Forces and potentials from energy bounds for ¹Σg⁺, ³Σu⁺ and ¹Σu⁺ in two electrons on five charges 1/2 (line, R = 3 bohr)

Two electrons move in the continuum around fixed point charges: X(1), X(2), X(3), X(4) and X(5) lie on a line in that order, with spacing R, where R = 3. In atomic units Ĥ = h₁ + h₂ + 1/r₁₂, with h = −∇²/2 − (1/2)/r_X(1) − (1/2)/r_X(2) − (1/2)/r_X(3) − (1/2)/r_X(4) − (1/2)/r_X(5). Energies omit the Coulomb energy among the centres, 4·(1/4)/3 + 3·(1/4)/6 + 2·(1/4)/9 + (1/4)/12 ≈ 0.535. The point group is D∞h, of whose rotations about the z axis only multiples of 45° are used to sort the states. In each of the sectors ¹Σg⁺ (totally symmetric), ³Σu⁺ (transforming like z) and ¹Σu⁺, the levels are E₀ ≤ E₁ ≤ …, with each multiplet counted once. What does an enclosure of E₀ prove about the exact state?

Bounds are rounded outwards (lower ones and ρ down, upper ones up), and the factor 2λ + 2c − s is rounded up. Relative widths come from the printed numbers.

Certified lower bounds on the levels of h include −0.6330 (1σg), −0.5487 (1σu), −0.4529 (2σg) and −0.3480 (2σu). Their sums bound the levels of Ĥ, as the repulsion is positive. Bazley's projection, 1/r₁₂ ≥ (Q r₁₂ Q)⁻¹ with Q spanned by the pairs of 37 orbitals, restores part of it:

sector | some low configurations without repulsion | Bazley's E₀ ≥ | Bazley's E₁ ≥
¹Σg⁺ | (1σg)² −1.2660, (1σu)² −1.0974, 1σg 2σg −1.0859 | −1.0239 | −0.8901
³Σu⁺ | 1σg 1σu −1.1817, 1σu 2σg −1.0016, 1σg 2σu −0.9810 | −1.0122 | −0.8441
¹Σu⁺ | 1σg 1σu −1.1817, 1σu 2σg −1.0016, 1σg 2σu −0.9810 | −0.9251 | −0.7923

A normalized ψ of K correlated Gaussians has λ = ⟨Ĥ⟩ and r = (Ĥ − λ)ψ. Even with half its kinetic energy, h is certified to stay above −0.84. So with T the electrons' kinetic energy and any s > 0, Ĥ + c ≥ (T + s)/2 for c = 1.68 + s/2. Given ρ ≤ E₁ and μ ≥ ⟨r|(Ĥ + c)⁻¹|r⟩, the weighted Temple inequality bounds λ − E₀ by ε = μ(ρ + c)/(ρ − λ). Where Bazley's bound on E₀ is closer, ε is the distance to that. The part χ of ψ orthogonal to the exact state lies above ρ and has ⟨χ|Ĥ − E₀|χ⟩ ≤ ε, so ‖χ‖² ≤ b = ε/(ρ − λ) and ⟨χ|T|χ⟩ ≤ τ = 2ε + (2λ + 2c − s)b. By hydrogen's inequality ⟨χ|1/r|χ⟩ ≤ ‖χ‖‖∇χ‖, its 1/r₁₂ is at most √(bτ), and its Σ1/r over both electrons twice that. For an operator A ≥ 0, √⟨A⟩ obeys the triangle inequality, so the exact mean lies between the two values (√⟨ψ|A|ψ⟩ ± √⟨χ|A|χ⟩)², once the larger is divided by 1 − b. Each step is rounded outwards, with μ covering the rounding of λ, and each ± has one more unit in its last digit for the rounding of the root before it.

¹Σg⁺ has ρ = −0.891, s = 0.2 and c = 1.78. Some smaller bases give:

K | λ | μ | ε | b | τ | √(T in ψ) ± √τ | exact T
32 | −1.02173 | 0.000689 | 0.00217 | 0.0166 | 0.0263 | 0.604 ± 0.164 | [0.19, 0.60]
64 | −1.021966 | 8.24×10⁻⁵ | 0.000560 | 0.00428 | 0.00677 | 0.6042 ± 0.0824 | [0.27, 0.48]
128 | −1.0219938 | 8.54×10⁻⁶ | 0.0000580 | 0.000443 | 0.000701 | 0.6042 ± 0.0266 | [0.333, 0.399]

At K = 256 (79 s), λ = −1.0219960 and μ = 1.57×10⁻⁶. Rounding up, ε = 0.0000107, b = 0.0000107/0.1309960 = 8.17×10⁻⁵, τ = 2·0.0000107 + 1.32·8.17×10⁻⁵ = 0.000130 and √(bτ) = 0.000104.

A | mean in ψ | its root ± √(bound in χ) | exact mean | relative width
T | 0.36504 | 0.6042 ± 0.0116 | [0.351, 0.380] | 7.9%
1/r₁₂ | 0.17291 | 0.4158 ± 0.0103 | [0.164, 0.182] | 10%
Σ1/r_X(1) | 0.48014 | 0.6929 ± 0.0146 | [0.460, 0.501] | 8.5%
Σ1/r_X(2) | 0.72722 | 0.8528 ± 0.0146 | [0.702, 0.753] | 7.0%
Σ1/r_X(3) | 0.70517 | 0.8397 ± 0.0146 | [0.680, 0.730] | 7.1%

³Σu⁺ has ρ = −0.845, s = 0.5 and c = 1.93. Some smaller bases give:

K | λ | μ | ε | b | τ | √(T in ψ) ± √τ | exact T
32 | −1.01116 | 0.000411 | 0.00104 | 0.00626 | 0.0105 | 0.628 ± 0.104 | [0.27, 0.54]
64 | −1.011317 | 4.73×10⁻⁵ | 0.000309 | 0.00186 | 0.00312 | 0.6287 ± 0.0560 | [0.32, 0.47]
128 | −1.0113336 | 4.97×10⁻⁶ | 0.0000325 | 0.000196 | 0.000328 | 0.6287 ± 0.0183 | [0.372, 0.419]

At K = 256 (110 s), λ = −1.01133531 and μ = 4.84×10⁻⁷. Rounding up, ε = 0.00000316, b = 0.00000316/0.16633531 = 1.90×10⁻⁵, τ = 2·0.00000316 + 1.34·1.90×10⁻⁵ = 3.18×10⁻⁵ and √(bτ) = 2.46×10⁻⁵.

A | mean in ψ | its root ± √(bound in χ) | exact mean | relative width
T | 0.395291 | 0.62872 ± 0.00565 | [0.388, 0.403] | 3.8%
1/r₁₂ | 0.151120 | 0.38874 ± 0.00497 | [0.1472, 0.1551] | 5.2%
Σ1/r_X(1) | 0.506310 | 0.71155 ± 0.00703 | [0.496, 0.517] | 4.1%
Σ1/r_X(2) | 0.727159 | 0.85274 ± 0.00703 | [0.715, 0.740] | 3.4%
Σ1/r_X(3) | 0.648554 | 0.80533 ± 0.00703 | [0.637, 0.660] | 3.5%

¹Σu⁺ has ρ = −0.793, s = 0.5 and c = 1.93. Some smaller bases give:

K | λ | μ | ε | b | τ | √(T in ψ) ± √τ | exact T
32 | −0.92242 | 0.000859 | 0.00268 | 0.0208 | 0.0370 | 0.628 ± 0.194 | [0.18, 0.70]
64 | −0.92274 | 0.000125 | 0.00110 | 0.00848 | 0.0151 | 0.629 ± 0.124 | [0.25, 0.58]
128 | −0.922790 | 1.30×10⁻⁵ | 0.000114 | 0.000879 | 0.00157 | 0.6287 ± 0.0398 | [0.34, 0.45]

At K = 256 (93 s), λ = −0.9227945 and μ = 1.40×10⁻⁶. Rounding up, ε = 0.0000123, b = 0.0000123/0.1297945 = 9.48×10⁻⁵, τ = 2·0.0000123 + 1.52·9.48×10⁻⁵ = 0.000169 and √(bτ) = 0.000127.

A | mean in ψ | its root ± √(bound in χ) | exact mean | relative width
T | 0.39530 | 0.6287 ± 0.0131 | [0.378, 0.412] | 8.6%
1/r₁₂ | 0.18693 | 0.4324 ± 0.0114 | [0.177, 0.197] | 11%
Σ1/r_X(1) | 0.49742 | 0.7053 ± 0.0161 | [0.474, 0.521] | 9.4%
Σ1/r_X(2) | 0.61904 | 0.7868 ± 0.0161 | [0.593, 0.645] | 8.4%
Σ1/r_X(3) | 0.77716 | 0.8816 ± 0.0161 | [0.749, 0.806] | 7.3%

The total energy E is E₀ ∈ [λ − ε, λ] plus the centres' own [0.5347, 0.5348]. The virial theorem gives the force on a uniform stretch, −R dE/dR = E + ⟨T⟩:

state | E | E + ⟨T⟩ | dE/dR | the frame tends to
¹Σg⁺ | [−0.4874, −0.4871] | [−0.1364, −0.1071] | [0.0357, 0.0455] | shrink
³Σu⁺ | [−0.4767, −0.4765] | [−0.0887, −0.0735] | [0.0245, 0.0296] | shrink
¹Σu⁺ | [−0.3882, −0.3879] | [−0.0102, 0.0241] | [−0.009, 0.004] | undecided

The exact means are ordered (with chains of overlapping ones in braces) as follows.
T: {¹Σg⁺, ¹Σu⁺, ³Σu⁺}, where ¹Σg⁺ lies below ³Σu⁺
1/r₁₂: ³Σu⁺ < {¹Σg⁺, ¹Σu⁺}
Σ1/r_X(1): {¹Σg⁺, ¹Σu⁺, ³Σu⁺}
Σ1/r_X(2): ¹Σu⁺ < {¹Σg⁺, ³Σu⁺}
Σ1/r_X(3): ³Σu⁺ < ¹Σg⁺ < ¹Σu⁺